³⁷Ar in the d5/2–s1/2–d3/2 shell model with pairing and quadrupole forces

³⁷Ar is modelled as ten protons and eleven neutrons outside an inert ¹⁶O core, in the finite basis of the orbits 0d5/2, 1s1/2 and 0d3/2 at ε = 0, 0.9 and 5.1 MeV. They interact only through isovector pairing of time-reversed states, with G = 0.8 MeV (so that a J = 0 pair in one orbit gains (j + ½)G), and the force −0.2 MeV·(r₁r₂/b²)² P₂(cos θ₁₂) between distinct nucleons, for oscillator orbitals of length b. Bound the ground-state energy E, the lowest of 128 levels.

Bounds are rounded outwards (lower ones down, upper ones up). Gaps come from the printed numbers, and each set of other percentages is rounded to sum to 100%, counting any unlisted rest.

Diagonal elements of the interaction V, in MeV:
d5/2–d5/2, J = 0…5: −2.96, −0.37, −0.06, 0.23, 0.28, −0.20
d5/2–s1/2, J = 2, 3: 0.08, −0.40 (T = 0) and −0.08, 0.40 (T = 1)
d5/2–d3/2, J = 1…4: −0.43, 0.15, 0.22, −0.20 (T = 0) and −0.35, −0.04, 0.40, −0.08 (T = 1)
s1/2–s1/2, J = 0, 1: −0.80, 0
s1/2–d3/2, J = 1, 2: −0.40, −0.08 (T = 0) and 0.40, 0.08 (T = 1)
d3/2–d3/2, J = 0…3: −2.09, −0.10, 0.29, −0.10
Between J = 0 pairs in d5/2, s1/2, d3/2, V ≈ [−2.96, −2.08, −2.13; −2.08, −0.80, −1.70; −2.13, −1.70, −2.09].

Average over all determinants of protons (d5/2)⁶ (s1/2)² (d3/2)², neutrons (d5/2)⁶ (s1/2)² (d3/2)³. Pair counts times means of the unrounded V, isospin 0 then 1, are 21·(−0.080) + 45·(−0.048) for d5/2–d5/2, 12·(−0.200) + 36·0.200 for d5/2–s1/2, 15·(−0.035) + 45·0.035 for d5/2–d3/2, 3·0 + 3·(−0.800) for s1/2–s1/2, 5·(−0.200) + 15·0.200 for s1/2–d3/2 and 3.75·(−0.098) + 6.25·(−0.103) for d3/2–d3/2. With Σε = 29.1, this centroid gives E ≤ 29.70.

H is the sum over 210 pairs of V + (ε₁ + ε₂)/20, whose lowest eigenvalues, with their (J, T), are at least −5.896 (0, 1), −1.159 (1, 0), −0.863 (3, 0) and −0.782 (2, 1). So E ≥ 210·(−5.896) ≥ −1238.16. By Sasaki's bound one pair state holds at most (21 − 1)/2 = 10 pairs, so filling the multiplets gives E ≥ 30·(−5.896) + 30·(−1.159) + 70·(−0.863) + 80·(−0.782) ≥ −334.62.

Minimizing ⟨H⟩ over two-body density matrices that obey necessary conditions gives a lower bound. Coupled to good angular momentum, the matrix has 63 entries, with ⟨T²⟩ ≥ 3/4. D, Q and G require ⟨O†O⟩ ≥ 0 for O = aa, a†a† and a†a, and T1 and T2 require ⟨O†O + OO†⟩ ≥ 0 for a†a†a† and a†a†a, in blocks labelled by the rank and isospin of O. Where a row's optimum clearly violates a block not yet imposed, one is named.
conditions | blocks, largest size | E ≥ | gap | violated eigenvalue | time
D | 10, 5 | −1238.00 | 35114% | G(1, 0): −21 | 30 ms
DQ | 20, 5 | 18.33 | 216% | G(1, 0): −0.26 | 40 ms
DG | 22, 8 | 20.76 | 148% | Q(1, 0): −0.16 | 80 ms
DQG | 32, 8 | 24.41 | 47% | T2(3/2, 1/2): −0.011 | 0.1 s
+T1 | 45, 22 | 24.41 | 47% | T2(3/2, 1/2): −0.011 | 0.3 s
+T2 | 60, 66 | 24.57 | 43% | – | 2 s
From above, Hartree–Fock (0.2 s) gives 28.44 and diagonalization (128 states, 0.1 s) gives 26.10. So 24.57 ≤ E ≤ 26.10 MeV, with the lower bound from the +T2 row, whose own certificate isn't printed. Gaps to that upper bound are shares of 3.60 MeV, the trial state's gain below the centroid.

In the trial state, the DQG certificate's squares make up its gap of 1.69 MeV (G 83%, Q 17%). Of its 12 G blocks, these matter most. Listed, from unrounded values, are the lowest eigenvalue at the DQ optimum, the MeV lost if the block is dropped, its squares' value in the trial state, and the main transitions in its leading square.
block | eigenvalue | loss | value | transitions
(1, 0) | −0.26 | 0.95 | 0.36 | 74% d5/2→d5/2, 8% d3/2→d3/2, 7% s1/2→s1/2
(3, 0) | −0.26 | 0.53 | 0.70 | 83% d3/2→d5/2, 5% d5/2→d3/2, 5% s1/2→d5/2
(2, 0) | −0.15 | 0.18 | 0.22 | 45% d3/2→s1/2, 41% d3/2→d5/2, 9% s1/2→d3/2
(4, 0) | −0.09 | 0.048 | 0.11 | 94% d3/2→d5/2, 6% d5/2→d3/2

The orbits' occupations (uncertified), and the number of pairs in the fullest J = 0 isotriplet, with I the total spin:
optimum | d5/2 | s1/2 | d3/2 | pairs | ⟨I²⟩
DQ | 11.47 | 3.62 | 5.91 | 4.90 | −12.7
DQG | 11.78 | 3.78 | 5.44 | 3.39 | 0.2
+T1 | 11.78 | 3.78 | 5.44 | 3.39 | 0.2
+T2 | 11.80 | 3.81 | 5.39 | 3.36 | 0.04
Hartree–Fock | 12.00 | 3.98 | 5.03 | 3.00 | 6.8
diagonalization | 11.87 | 3.87 | 5.26 | 3.13 | 3.8
The +T2 optimum is still no state, as an odd number of nucleons has ⟨I²⟩ ≥ 3/4.

With ⟨H⟩ ≤ 26.1 added, the last rung proves that the lowest state has, on average, 11.13 to 12.00 nucleons in d5/2, 3.06 to 4.00 in s1/2 and 5.00 to 6.32 in d3/2.